Energy bounds for the spin-½ XXZ chain with bonds from the substitution A → AB, B → AAA

An infinite chain has spins Sₙ of length ½ (ħ = 1). A bond of type A adds SˣₙSˣₙ₊₁ + SʸₙSʸₙ₊₁ + 2 SᶻₙSᶻₙ₊₁ to H, and one of type B adds 0.5 (SˣₙSˣₙ₊₁ + SʸₙSʸₙ₊₁) + SᶻₙSᶻₙ₊₁. The letters are those of the infinite word that A → AB, B → AAA generates. Bound the ground-state energy per site, e.

Bounds are rounded outwards (lower ones down, upper ones up). Gaps come from the printed bounds.

The word begins ABAAAABABABABAAAABAAAABA. The letter counts transform by [[1, 3], [1, 0]], with leading eigenvalue (1 + √13)/2, so A and B have frequencies (5 − √13)/2 and (−3 + √13)/2. Counting longer words in the substituted ones gives theirs likewise. Share each term equally among the windows of three spins that hold it. H is the sum of the windows' operators, so e is at least the mean of their lowest levels.

bonds | frequency | operator | lowest level
AA | 4 − √13 | 0.5 (Sˣ₁Sˣ₂ + Sʸ₁Sʸ₂) + Sᶻ₁Sᶻ₂ + 0.5 (Sˣ₂Sˣ₃ + Sʸ₂Sʸ₃) + Sᶻ₂Sᶻ₃ | −(1 + √3)/4 ≈ −0.6830
AB | (−3 + √13)/2 | 0.5 (Sˣ₁Sˣ₂ + Sʸ₁Sʸ₂) + Sᶻ₁Sᶻ₂ + 0.25 (Sˣ₂Sˣ₃ + Sʸ₂Sʸ₃) + 0.5 Sᶻ₂Sᶻ₃ | −(3 + √33)/16 ≈ −0.5465
BA | (−3 + √13)/2 | 0.25 (Sˣ₁Sˣ₂ + Sʸ₁Sʸ₂) + 0.5 Sᶻ₁Sᶻ₂ + 0.5 (Sˣ₂Sˣ₃ + Sʸ₂Sʸ₃) + Sᶻ₂Sᶻ₃ | −(3 + √33)/16 ≈ −0.5465

So e ≥ −0.6004.

On four spins equal shares give −0.6294. Shares may depend on the word, if they still add up along the chain. These optimized and rounded ones do better:

bonds | frequency | operator | lowest level
AAA | (8 − 2√13)/3 | 0.25 (Sˣ₁Sˣ₂ + Sʸ₁Sʸ₂) + 0.5 Sᶻ₁Sᶻ₂ + 0.5 (Sˣ₂Sˣ₃ + Sʸ₂Sʸ₃) + Sᶻ₂Sᶻ₃ + 0.25 (Sˣ₃Sˣ₄ + Sʸ₃Sʸ₄) + 0.5 Sᶻ₃Sᶻ₄ | −(1 + √3)/4 ≈ −0.6830
AAB | (4 − √13)/3 | 0.25 (Sˣ₁Sˣ₂ + Sʸ₁Sʸ₂) + 0.5 Sᶻ₁Sᶻ₂ + 0.75 (Sˣ₂Sˣ₃ + Sʸ₂Sʸ₃) + 1.5 Sᶻ₂Sᶻ₃ + 0.25 (Sˣ₃Sˣ₄ + Sʸ₃Sʸ₄) + 0.5 Sᶻ₃Sᶻ₄ | −0.875
ABA | (−3 + √13)/2 | 0 | 0
BAA | (4 − √13)/3 | 0.25 (Sˣ₁Sˣ₂ + Sʸ₁Sʸ₂) + 0.5 Sᶻ₁Sᶻ₂ + 0.75 (Sˣ₂Sˣ₃ + Sʸ₂Sʸ₃) + 1.5 Sᶻ₂Sᶻ₃ + 0.25 (Sˣ₃Sˣ₄ + Sʸ₃Sʸ₄) + 0.5 Sᶻ₃Sᶻ₄ | −0.875
BAB | (−17 + 5√13)/6 | 0.25 (Sˣ₁Sˣ₂ + Sʸ₁Sʸ₂) + 0.5 Sᶻ₁Sᶻ₂ + Sˣ₂Sˣ₃ + Sʸ₂Sʸ₃ + 2 Sᶻ₂Sᶻ₃ + 0.25 (Sˣ₃Sˣ₄ + Sʸ₃Sʸ₄) + 0.5 Sᶻ₃Sᶻ₄ | −(3 + √33)/8 ≈ −1.0931

So e ≥ −0.5970.

From above, cut the chain into blocks in symmetrized ground states, so that cut bonds average to zero. For example, open blocks have ground energies −1.000 for A, −0.500 for B, −2.186 for AAA, −1.750 for AAB, −2.045 for ABA and −1.366 for BAB. Optimized cuts give e ≤ −0.458 for blocks of up to 2 spins, −0.498 for 4, −0.523 for 6, −0.525 for 8, −0.536 for 10, −0.538 for 12 and −0.539 for 14. With up to six, the main blocks are AAAA (66% of the spins) and ABABA (34%). After 8 substitutions A and B become blocks of 725 and 942 spins that tile the chain with the frequencies of A and B. On them, matrix-product states of bond dimension 16 have energies of at most −395.63 and −512.83, so the mean energy over the mean length gives e ≤ −0.5452.

In the optimized lower bounds below, each window may pass to the next any operator on their common spins, which can beat the shares printed above. A gap is the distance to −0.5452, as a fraction of |e| ≈ 0.5452.

spins | words | equal shares | gap | optimized | gap | time
3 | 3 | −0.6004 | 10% | −0.6004 | 10% | 0.1 s
4 | 5 | −0.6294 | 15% | −0.597 | 9.5% | 0.3 s
5 | 7 | −0.583 | 6.9% | −0.569 | 4.4% | 0.6 s
6 | 9 | −0.592 | 8.6% | −0.559 | 2.5% | 2 s
7 | 11 | −0.574 | 5.3% | −0.5532 | 1.5% | 19 s

Hence −0.5532 ≤ e ≤ −0.5452. The lower bound comes from the optimized windows of seven spins in this table, by a separate certificate that is not printed.